Density-matrix bounds for cyclic CH₄OSi as the C–O bond stretches, (6e, 6o)

The model geometry is Cs, with these bond lengths in Å: C–O 1.45; Si–C 1.82; Si–O 1.69; C–H1, C–H2 1.09; Si–H3, Si–H4 1.48. Angles: H1–C–Si 122°, H3–Si–C 122°. Dihedrals: O–C–Si–H3 −99°, H1–C–Si–O −101°. From there C–O is set to r = 1.3, 1.45, 1.6, 1.7, 1.9, 2.1 and 2.2 Å, with the other exactly given coordinates fixed. At each point H is the Coulomb Hamiltonian of 6 electrons in the 6 natural orbitals of a ¹A′ CASSCF/cc-pVDZ solution, with 13 inner orbitals (9 a′, 4 a″) kept full. This finite model is defined by its integrals in double precision, and its lower bounds say nothing about the continuum.

Orbitals at 1.45 Å (Cs labels; main atomic weights):
1 (a′): σ(Si–O, Si–C); O 2p 48%, C 2p 21%, Si 3p 15%
2 (a′): σ(C–O); O 2p 65%, C 2p 16%
3 (a′): mixed; C 2p 44%, O 2p 24%, Si 3p 23%
4 (a′): mixed; Si 3p 49%, C 2p 28%
5 (a′): σ*(C–O); C 2p 40%, O 2p 28%
6 (a′): σ*(Si–O, Si–C); Si 3s 27%, Si 3p 24%, O 2p 10%, non-valence 23%

E(r) is H's lowest singlet eigenvalue, in millihartree (mEh) from −403.947 hartree. The correlation energy will mean its depth below the restricted Hartree–Fock solution of H that is reached from Φ, the closed-shell determinant of these orbitals with most weight in that state. How do the lower bounds hold up along this path, and do MP2 or coupled cluster fall below them?

Energy bounds are rounded outwards (lower ones down, upper ones up), and MP2, CCSD and CCSD(T) energies towards E. The bounds' gaps, and the percentages that follow, come from the printed numbers.

⟨H⟩ is linear in the one- and two-electron density matrices (the moments), so its minimum under conditions that every state obeys is a lower bound, here certified in interval arithmetic. The minimizing moments are called the optimum. With annihilators a, occupations n = a†a and their total N, ⟨B†B⟩ ≥ 0 for any linear combination B of monomials aa (D), a†a† (Q) or a†a (G). For aaa (T1) or a†aa (T2), the three-electron terms cancel in ⟨B†B + BB†⟩ ≥ 0. The moments are spin-invariant, and obey the sum rules ⟨X(N − 6)⟩ = ⟨XS_z⟩ = 0 for X = 1 or a†a.

Full CI gives the trial state Ψ (¹A′), which is numerically exact, so the gaps below are the lower bounds' own slack.
r | natural occupations | weight of Φ | correlation energy | E ≤
1.3 Å | 1.98 1.98 1.96 0.04 0.02 0.02 | 0.96 | 72.7 | −57.261
1.45 Å | 1.98 1.97 1.96 0.04 0.03 0.02 | 0.96 | 79.0 | −79.520
1.6 Å | 1.98 1.97 1.95 0.05 0.03 0.02 | 0.95 | 85.8 | −77.524
1.7 Å | 1.98 1.97 1.93 0.06 0.03 0.02 | 0.94 | 90.9 | −70.323
1.9 Å | 1.98 1.97 1.89 0.11 0.03 0.02 | 0.92 | 102 | −51.281
2.1 Å | 1.98 1.97 1.81 0.19 0.02 0.02 | 0.88 | 116 | −32.309
2.2 Å | 1.98 1.98 1.75 0.25 0.02 0.02 | 0.86 | 125 | −23.840

Lower bounds, with each gap as a share of the correlation energy:
r | DQ | DQG | DQG+T1 | DQG+T1+T2
1.3 Å | −245.6 (259%) | −61.58 (5.9%) | −58.327 (1.5%) | −57.435 (0.24%)
1.45 Å | −290 (266%) | −84.23 (6.0%) | −80.843 (1.7%) | −79.776 (0.32%)
1.6 Å | −303 (263%) | −82.69 (6.0%) | −79.203 (2.0%) | −77.855 (0.39%)
1.7 Å | −303 (256%) | −75.79 (6.0%) | −72.275 (2.1%) | −70.684 (0.40%)
1.9 Å | −294 (238%) | −57.33 (5.9%) | −53.80 (2.5%) | −51.639 (0.35%)
2.1 Å | −279 (213%) | −38.65 (5.5%) | −35.18 (2.5%) | −32.606 (0.26%)
2.2 Å | −272 (199%) | −30.12 (5.0%) | −26.71 (2.3%) | −24.099 (0.21%)
mean seconds | 0.07 | 0.1 | 0.3 | 1.7

Next is the DQG optimum, uncertified. An eigenvalue is the least value of a condition's mean square over B with coefficients of norm 1 (– if above −10⁻⁵).
r | DQG gap | largest difference from Ψ's occupations | T1 eigenvalue | T2 eigenvalue | gap closed by T1
1.3 Å | 4.319 | 0.0035 | −0.0037 | −0.0062 | 75%
1.45 Å | 4.71 | 0.0045 | −0.0042 | −0.0074 | 72%
1.6 Å | 5.166 | 0.0043 | −0.0048 | −0.0081 | 67%
1.7 Å | 5.467 | 0.0051 | −0.0050 | −0.0085 | 64%
1.9 Å | 6.049 | 0.0069 | −0.0061 | −0.0093 | 58%
2.1 Å | 6.341 | 0.0050 | −0.0068 | −0.011 | 55%
2.2 Å | 6.28 | 0.0046 | −0.0066 | −0.011 | 54%

At 1.45 Å, Ψ has the leading weights |222000⟩ 0.955, |220200⟩ 0.0077, |202020⟩ 0.0029 (digits are occupations of that point's natural orbitals, in order). The DQG optimum violates T1, for example on orbitals 1 [σ(Si–O, Si–C)], 2 [σ(C–O)], 3, 4 [mixed] and 5 [σ*(C–O)]. Take B₁ = a₅↑a₃↑a₁↑ and B₂ = a₄↑a₃↑a₂↑ (braces are anticommutators).
rounded mean of | Ψ | DQG
{B₁†, B₁} = n₁↑n₃↑n₅↑ + (1−n₁↑)(1−n₃↑)(1−n₅↑) = 1 − n₁↑ − n₃↑ − n₅↑ + n₁↑n₃↑ + n₁↑n₅↑ + n₃↑n₅↑ | 0.0065 | 0.0056
{B₂†, B₂} = n₂↑n₃↑n₄↑ + (1−n₂↑)(1−n₃↑)(1−n₄↑) | 0.0032 | 0.0021
{B₁†, B₂} = [n₃↑ + (1−n₃↑)]a†₁↑a†₅↑a₄↑a₂↑ = a†₁↑a†₅↑a₄↑a₂↑ | −0.0031 | −0.0044
In the last column the cross term's size exceeds the Cauchy–Schwarz limit √(0.0056×0.0021) = 0.0034. For B = B₁ + B₂, ⟨B†B + BB†⟩ = 0.0056 + 0.0021 − 2×0.0044 = −0.0011, against 0.0035 in Ψ. Alone, this 2×2 block gives E ≥ −84.19, closing 0.8% of the gap.

That optimum also violates T2, for example on orbitals 1 [σ(Si–O, Si–C)], 3, 4 [mixed] and 6 [σ*(Si–O, Si–C)]. Take B₁ = a†₁↓a₆↑a₃↑, B₂ = a†₁↓a₄↑a₃↑ and B₃ = a†₁↓a₄↑a₁↑.
rounded mean of | Ψ | DQG
{B₁†, B₁} = (1−n₁↓)n₃↑n₆↑ + n₁↓(1−n₃↑)(1−n₆↑) = n₁↓ − n₁↓n₃↑ − n₁↓n₆↑ + n₃↑n₆↑ | 0.0166 | 0.0191
{B₂†, B₂} = (1−n₁↓)n₃↑n₄↑ + n₁↓(1−n₃↑)(1−n₄↑) | 0.0077 | 0.0049
{B₃†, B₃} = n₁↑(1−n₁↓)n₄↑ + (1−n₁↑)n₁↓(1−n₄↑) | 0.0067 | 0.0033
{B₁†, B₂} = [(1−n₁↓)n₃↑ − n₁↓(1−n₃↑)]a†₆↑a₄↑ = −(n₁↓ − n₃↑)a†₆↑a₄↑ | 0.0040 | 0.0026
{B₁†, B₃} = [(1−n₁↓) + n₁↓]a†₃↑a†₆↑a₄↑a₁↑ = a†₃↑a†₆↑a₄↑a₁↑ | 0.0039 | 0.0054
{B₂†, B₃} = [(1−n₁↓)n₄↑ − n₁↓(1−n₄↑)]a†₃↑a₁↑ = −(n₁↓ − n₄↑)a†₃↑a₁↑ | −0.0032 | −0.0029
For B = B₁ − 2B₂ − 3B₃, the last column gives ⟨B†B + BB†⟩ = 0.0191 + 4×0.0049 + 9×0.0033 − 4×0.0026 − 6×0.0054 − 12×0.0029 = −0.0092, against 0.0299 in Ψ. Alone, this 3×3 block gives E ≥ −84.21, closing 0.4% of the gap.

At 2.1 Å, where the DQG gap is largest in mEh, Ψ has the leading weights |222000⟩ 0.883, |220200⟩ 0.088, |112011⟩ 0.0053. The DQG optimum violates T1, for example on orbitals 1 [σ(Si–O, Si–C)], 3 [σ(C–O)] and 4 [σ*(C–O)]. Take B₁ = a₄↓a₃↑a₁↑ and B₂ = a₄↑a₃↑a₁↓.
rounded mean of | Ψ | DQG
{B₁†, B₁} = n₁↑n₃↑n₄↓ + (1−n₁↑)(1−n₃↑)(1−n₄↓) = 1 − n₁↑ − n₃↑ − n₄↓ + n₁↑n₃↑ + n₁↑n₄↓ + n₃↑n₄↓ | 0.0042 | 0.0013
{B₂†, B₂} = n₁↓n₃↑n₄↑ + (1−n₁↓)(1−n₃↑)(1−n₄↑) | 0.0014 | 0.0004
{B₁†, B₂} = [n₃↑ + (1−n₃↑)]a†₁↑a†₄↓a₄↑a₁↓ = a†₁↑a†₄↓a₄↑a₁↓ | 0.0005 | 0.0020
In the last column the cross term's size exceeds the Cauchy–Schwarz limit √(0.0013×0.0004) = 0.0007. For B = B₁ − B₂, ⟨B†B + BB†⟩ = 0.0013 + 0.0004 − 2×0.0020 = −0.0023, against 0.0046 in Ψ. Alone, this 2×2 block gives E ≥ −38.62, closing 0.5% of the gap.

That optimum also violates T2, for example on orbitals 3 [σ(C–O)], 4 [σ*(C–O)] and 6 [σ*(Si–C)]. Take B₁ = a†₆↓a₄↑a₃↓ and B₂ = a†₆↑a₄↑a₃↑.
rounded mean of | Ψ | DQG
{B₁†, B₁} = n₃↓n₄↑(1−n₆↓) + (1−n₃↓)(1−n₄↑)n₆↓ = n₆↓ + n₃↓n₄↑ − n₃↓n₆↓ − n₄↑n₆↓ | 0.0047 | 0.0012
{B₂†, B₂} = n₃↑n₄↑(1−n₆↑) + (1−n₃↑)(1−n₄↑)n₆↑ | 0.0017 | 0.0008
{B₁†, B₂} = −[n₄↑ + (1−n₄↑)]a†₃↓a†₆↑a₆↓a₃↑ = −a†₃↓a†₆↑a₆↓a₃↑ | −0.0007 | −0.0023
In the last column the cross term's size exceeds the Cauchy–Schwarz limit √(0.0012×0.0008) = 0.0010. For B = B₁ + B₂, ⟨B†B + BB†⟩ = 0.0012 + 0.0008 − 2×0.0023 = −0.0026, against 0.0050 in Ψ. Alone, this 2×2 block gives E ≥ −38.62, closing 0.5% of the gap.

At 2.2 Å, Ψ has the leading weights |222000⟩ 0.858, |220200⟩ 0.116, |211110⟩ 0.0047. The DQG optimum violates T2, for example on orbitals 3 [σ(C–O)], 4 [σ*(C–O)] and 5 [σ*(Si–O)]. Take B₁ = a†₅↑a₄↑a₃↑ and B₂ = a†₅↓a₄↑a₃↓.
rounded mean of | Ψ | DQG
{B₁†, B₁} = n₃↑n₄↑(1−n₅↑) + (1−n₃↑)(1−n₄↑)n₅↑ = n₅↑ + n₃↑n₄↑ − n₃↑n₅↑ − n₄↑n₅↑ | 0.0014 | 0.0006
{B₂†, B₂} = n₃↓n₄↑(1−n₅↓) + (1−n₃↓)(1−n₄↑)n₅↓ | 0.0033 | 0.0003
{B₁†, B₂} = −[n₄↑ + (1−n₄↑)]a†₃↑a†₅↓a₅↑a₃↓ = −a†₃↑a†₅↓a₅↑a₃↓ | −0.0009 | −0.0022
In the last column the cross term's size exceeds the Cauchy–Schwarz limit √(0.0006×0.0003) = 0.0004. For B = B₁ + B₂, ⟨B†B + BB†⟩ = 0.0006 + 0.0003 − 2×0.0022 = −0.0035, against 0.0029 in Ψ. Alone, this 2×2 block, the better of two tried, gives E ≥ −30.07, closing 0.8% of the gap.

MP2, CCSD (iterated from the CISD amplitudes) and CCSD(T) are floating-point values for the same H, on the restricted Hartree–Fock solution that Φ relaxes to.
r | HOMO–LUMO gap (hartree) | MP2 | CCSD | CCSD(T)
1.3 Å | 0.78 | −40.2 | −57.00 | −57.142
1.45 Å | 0.82 | −61.6 | −79.18 | −79.329
1.6 Å | 0.85 | −58.6 | −77.04 | −77.23
1.7 Å | 0.80 | −50.5 | −69.70 | −69.94
1.9 Å | 0.63 | −28.3 | −50.32 | −50.70
2.1 Å | 0.50 | −3.9 | −30.95 | −31.59
2.2 Å | 0.45 | 8.3 | −22.29 | −23.11
All the values shown lie above the upper bounds, and so above E.

One point's lower bound and another's upper bound enclose E(2.2 Å) − E(1.45 Å), which the trial energies put at 55.68.
conditions | at least | at most | width over that
DQG | −30.12 − (−79.520) = 49.4 | −23.840 − (−84.23) = 60.39 | 20%
DQG+T1 | −26.71 − (−79.520) = 52.81 | −23.840 − (−80.843) = 57.003 | 7.5%
DQG+T1+T2 | −24.099 − (−79.520) = 55.421 | −23.840 − (−79.776) = 55.936 | 0.92%
DQG+T1 proves that 1.45 Å is the lowest of these points in this orbital space, whereas DQG cannot rule out 1.6 Å.